Ising model on the checkerboard lattice, with J₁, J₂, J₄, Y and h

The infinite checkerboard lattice consists of the integer points (x, y) with x + y odd, with metric R² = x² + y². Only symmetries that also keep the grid of points with x and y both even count. Each site has a spin σ = ±1, and H = Σ J σᵢσⱼ + Σ Y σᵢσⱼσₖσₗ − Σ h σᵢ, counting each pair once, with couplings labelled by symmetry class. Y acts on every image of the square (1,0), (0,1), (2,1), (1,2) (1/2 per site).

class | R² | example | pairs per site
1 | 2 | (1,0) to (0,1) | 2
2 | 4 | (−1,0) to (1,0) | 1
4 | 10 | (3,0) to (0,1) | 4

Bound the ground-state energy per site, E₀, for (J₁, J₂, J₄, Y, h) = (4, 1, −1, 1, 7), (3, −1, −1, 1, 8), (4, 3, −1, −1, 14), (−4, −1, 4, −1, 4) and (−12, 8, 2, 4, 9).

With spatial averages M = ⟨σ⟩, C = ⟨σᵢσⱼ⟩ and U = ⟨σᵢσⱼσₖσₗ⟩, the energy per site is E = 2J₁C₁ + J₂C₂ + 4J₄C₄ + (1/2)YU − hM. An inequality that holds in every state of a small cluster can be averaged over all the cluster's symmetry images. That makes it a linear constraint on these moments in any configuration, periodic or not. Below, a, b, c, … are the values on a cluster's sites, in order, and brackets give the classes of their pairs. Each step adds a constraint that the last optimum violates, and minimizes E again. The steps were picked from a wider search, with the final certificate known.

For (4, 1, −1, 1, 7), E = −7M + 8C₁ + C₂ − 4C₄ + (1/2)U. Term by term, E ≥ −41/2 at the moments (M, C₁, C₂, C₄, U) = (1, −1, −1, 1, −1).
On the pair a (1,0), b (0,1) [in class 1], L₁ = ⟨(1−a)(1−b)⟩ = 1 − 2M + C₁ ≥ 0. It was −2 at the last optimum; now linear programming gives E ≥ −27/2 at (0, −1, −1, 1, −1).
On the triangle a (0,−1), b (3,0), c (0,1) [ac in class 2; ab, bc in 4], ⟨(a−b+c)²⟩ = 3 + 2C₂ − 4C₄ ≥ 1, as the sum is odd, so L₂ = 1 + C₂ − 2C₄ ≥ 0. It was −2; now E ≥ −23/2 at (0, −1, 1, 1, −1).
On (1,0), (3,0), (0,1) [ac in 1; ab in 2; bc in 4], (a−b+c)² ≥ 1 gives L₃ = 1 + C₁ − C₂ − C₄ ≥ 0. It was −2; now E ≥ −61/6 at (0, −1, −1/3, 1/3, −1).
On (−1,0), (1,0), (0,1) [ac, bc in 1; ab in 2], (a+b+c)² ≥ 1 gives L₄ = 1 + 2C₁ + C₂ ≥ 0. It was −4/3; now E ≥ −33/4 at (1/4, −1/2, 0, 1/2, −1).
On the square a (0,−1), b (−1,0), c (1,0), d (0,1) [ab, ac, bd, cd in 1; ad, bc in 2], ⟨(a+b+c+d−1)²⟩ = 5 − 8M + 8C₁ + 4C₂ ≥ 1, so L₅ = 1 − 2M + 2C₁ + C₂ ≥ 0. It was −1/2; now E ≥ −71/10 at (2/5, −1/5, 1/5, 3/5, −1).
On a (0,−1), b (1,0), c (3,0), d (0,1) [ab, bd in 1; ad, bc in 2; ac, cd in 4], ⟨(a+b−c+d−1)²⟩ = 5 − 4M + 4C₁ − 4C₄ ≥ 1, so L₆ = 1 − M + C₁ − C₄ ≥ 0. It was −1/5; now E ≥ −13/2 at (1/3, −1/3, 1/3, 1/3, −1).
On the square a (1,0), b (0,1), c (2,1), d (1,2), add these lines, whose means follow the arrows:
  ab + ac + bd + cd → 4C₁
  2abcd → 2U
Over 2⁴ states the least sum is −2, so L₇ = 1 + 2C₁ + U ≥ 0. It was −2/3; now E ≥ −37/6 at (1/3, −1/3, 1/3, 1/3, −1/3).
The certificate is E + 37/6 = (1/3)L₁ + (1/3)L₃ + (4/3)L₅ + (11/3)L₆ + (1/2)L₇, in which no term is negative. From above, a search of periodic cells suggests σ = −1 only where y ≡ 0 mod 3 (6-site cell). Per cell 8 of 12, 2 of 6 and 8 of 24 pairs are antiparallel, which matches the optimum, so E₀ = −37/6.
Relative to the ordering energy (a uniformly random configuration’s energy minus this one’s), 37/6, the gap went 232%, 119%, 86%, 65%, 34%, 15%, 5.4%, 0, and dropping one constraint reopens it to 5.4% (L₁), 5.4% (L₃), 11% (L₅), 12% (L₆) or 5.4% (L₇). The simpler choice of σ = −1 only at (1,0), with periods (2,2), (2,−2) (4-site √2×√2 cell) has moments (1/2, 0, 0, 0, −1), so the certificate's nonzero terms are L₃ = 1 and L₆ = 1/2, and it lies (1/3)·1 + (11/3)·(1/2) = 13/6 above the lower bound.

For (3, −1, −1, 1, 8), E = −8M + 6C₁ − C₂ − 4C₄ + (1/2)U. With L₁ to L₇, E ≥ −15/2 at (1, 1, 1, 1, −1).
On the sites of L₇, add:
  −(ab + ac + bd + cd) → −4C₁
  2abcd → 2U
Over 2⁴ states the least sum is −2, so L₈ = 1 − 2C₁ + U ≥ 0. It was −2; now E ≥ −7 at (1/2, 0, 1/2, 1/2, −1).
The certificate is E + 7 = (5/2)L₁ + L₃ + 3L₆ + (1/4)L₈ + (1/4)(1 + U). Take σ = −1 only at (0,−1), (3,0), (0,1), (1,4), with periods (4,4), (4,−4) (16-site 2√2×2√2 cell). Per cell 16 of 32, 4 of 16 and 16 of 64 pairs are antiparallel, which matches the optimum, so E₀ = −7.
Relative to the ordering energy, 7, the gap went 7.1%, 0, and dropping one constraint reopens it to 36% (L₁), 7.1% (L₃), 7.1% (L₆) or 7.1% (L₈). For general couplings the multipliers are (4J₄ + h − J₂)/2 on L₁, −J₂ on L₃, J₂ − 4J₄ on L₆, (h − 4J₁ − J₂ − 4J₄)/4 on L₈ and (4J₁ + J₂ + 4J₄ + 2Y − h)/4 on (1 + U). Varying J₄ alone, the proof holds for −5/4 ≤ J₄ ≤ −3/4. Below −5/4 the structure is beaten by σ = +1 everywhere, with moments (1, 1, 1, 1, 1).

For (4, 3, −1, −1, 14), E = −14M + 8C₁ + 3C₂ − 4C₄ − (1/2)U. With L₁ to L₈, E ≥ −19/2 at (1, 1, −1, 0, 1).
On (−1,0), (1,0) [in class 2], L₉ = ⟨(1−a)(1−b)⟩ = 1 − 2M + C₂ ≥ 0. It was −2, but (1/2, 0, 0, 1/2, 1) still reaches −19/2.
On a (1,0), b (−2,1), c (0,1), d (2,1), e (1,2), add:
  −2(a + c + d + e) → −8M
  2(ac + ce) + ad + de → 6C₁
  −(ab + be) → −2C₄
  ae + cd − 2bc → 0, in a further class 2′, with R² = 4
  −acde → −U
Over 2⁵ states the least sum is −5, so L₁₀ = 5 − 8M + 6C₁ − 2C₄ − U ≥ 0. It was −1; now E ≥ −9 at (1/2, 0, 0, 1/2, 0).
The certificate is E + 9 = (7/2)L₁ + (3/2)L₂ + (3/4)L₅ + (3/4)L₉ + (1/2)L₁₀. Take σ = −1 only at (3,0), (−2,1), (0,1), (3,2), with periods (4,4), (4,−4) (16-site 2√2×2√2 cell). Per cell 16 of 32, 8 of 16 and 16 of 64 pairs are antiparallel, which matches the optimum, so E₀ = −9.
Relative to the ordering energy, 9, the gap went 5.6%, 5.6%, 0, and dropping one constraint reopens it to 1.9% (L₁), 5.6% (L₅), 5.6% (L₉) or 5.6% (L₁₀). Dropping just L₂ costs nothing. As C₄ = 1/2 − (1/2)L₁ − (1/2)L₂ + (1/4)L₅ + (1/4)L₉, any configuration within ε of E₀ has 1/2 − (1/3)ε ≤ C₄ ≤ 1/2 + (1/3)ε.

For (−4, −1, 4, −1, 4), E = −4M − 8C₁ − C₂ + 16C₄ − (1/2)U. With L₁ to L₁₀, E ≥ −59/2 at (1, 1, 1, −1, 1).
On (3,0), (0,1) [in class 4], L₁₁ = ⟨(1−a)(1−b)⟩ = 1 − 2M + C₄ ≥ 0. It was −2; now E ≥ −51/2 at (0, 1, 1, −1, 1).
On the sites of L₃, (b+c−a)² ≥ 1 gives L₁₂ = 1 − C₁ − C₂ + C₄ ≥ 0. It was −2; now E ≥ −47/2 at (0, 1, −1, −1, 1).
On the sites of L₂, (a+b+c)² ≥ 1 gives L₁₃ = 1 + C₂ + 2C₄ ≥ 0. It was −2; now E ≥ −89/6 at (1/3, 1, −1/3, −1/3, 1).
On the sites of L₄, (a+b−c)² ≥ 1 gives L₁₄ = 1 − 2C₁ + C₂ ≥ 0. It was −4/3; now E ≥ −27/2 at (1/4, 1/2, 0, −1/2, 1).
On the sites of L₆, ⟨(a−b+c+d−1)²⟩ = 5 − 4M − 4C₁ + 4C₄ ≥ 1, so L₁₅ = 1 − M − C₁ + C₄ ≥ 0. It was −1/4; now E ≥ −127/10 at (1/5, 1/5, 1/5, −3/5, 1).
On the sites of L₁₀, add:
  c − (a + d + e) − 2b → −4M
  −(ac + ce) → −2C₁
  3(ab + be) → 6C₄
  2ae − 2bc → 0, in class 2′
  −acde → −U
Over 2⁵ states the least sum is −5, so L₁₆ = 5 − 4M − 2C₁ + 6C₄ − U ≥ 0. It was −4/5; now E ≥ −25/2 at (0, 1/2, 0, −1/2, 1).
The certificate is E + 25/2 = (9/2)L₁₂ + (7/2)L₁₃ + 3L₁₅ + (1/4)L₁₆ + (1/4)(1 − U). Take σ = −1 only where x − y ≡ 1, 3 mod 8 (8-site cell). Per cell 4 of 16, 4 of 8 and 24 of 32 pairs are antiparallel, which matches the optimum, so E₀ = −25/2.
Relative to the ordering energy, 25/2, the gap went 136%, 104%, 88%, 19%, 8.0%, 1.6%, 0, and dropping one constraint reopens it to 72% (L₁₂), 35% (L₁₃), 4.0% (L₁₅) or 1.6% (L₁₆). For general couplings the multipliers are (2J₄ − J₁ − J₂ − h)/2 on L₁₂, (J₂ + 2J₄ − J₁ − h)/2 on L₁₃, J₂ − 3J₁ − 2J₄ on L₁₅, (3J₁ − J₂ + 2J₄ + h)/4 on L₁₆ and (J₂ − 3J₁ − 2J₄ − 2Y − h)/4 on (1 − U). Varying h alone, the proof holds for 3 ≤ h ≤ 5.

For (−12, 8, 2, 4, 9), E = −9M − 24C₁ + 8C₂ + 8C₄ + 2U. With L₁ to L₁₆, E ≥ −17 at (1/3, 1/3, −1/3, −1/3, −1/3).
On a cluster of 10 sites, optimized weights (not listed), checked on all 2¹⁰ states, give L₁₇ = 71 − 56M − 86C₁ + 18C₂ + 66C₄ + 19U ≥ 0. It was −32/3; now E ≥ −33/2 at (1/2, 1/2, 0, 0, 0).
The certificate is E + 33/2 = (71/64)L₈ + (47/32)L₁₁ + (229/32)L₁₄ + (55/16)L₁₅ + (3/64)L₁₇. Take σ = −1 only at (1,0), (0,1), (2,1), (1,2), with periods (4,4), (4,−4) (16-site 2√2×2√2 cell). Per cell 8 of 32, 8 of 16 and 32 of 64 pairs are antiparallel, which matches the optimum, so E₀ = −33/2.
Relative to the ordering energy, 33/2, the gap went 3.0%, 0, and dropping one constraint reopens it to 11% (L₈), 68% (L₁₄), 3.3% (L₁₅) or 3.0% (L₁₇). Dropping just L₁₁ costs nothing. The simpler choice of σ = −1 only where 2x − y ≡ 0, 1, 9, 10 mod 12 (12-site cell) has moments (1/3, 1/3, −1/3, −1/6, −1/3), so the certificate's nonzero terms are L₁₁ = 1/6, L₁₅ = 1/6 and L₁₇ = 1/3, and it lies (47/32)·(1/6) + (55/16)·(1/6) + (3/64)·(1/3) = 5/6 above the lower bound.

The searches whose results were kept took 0.9 s.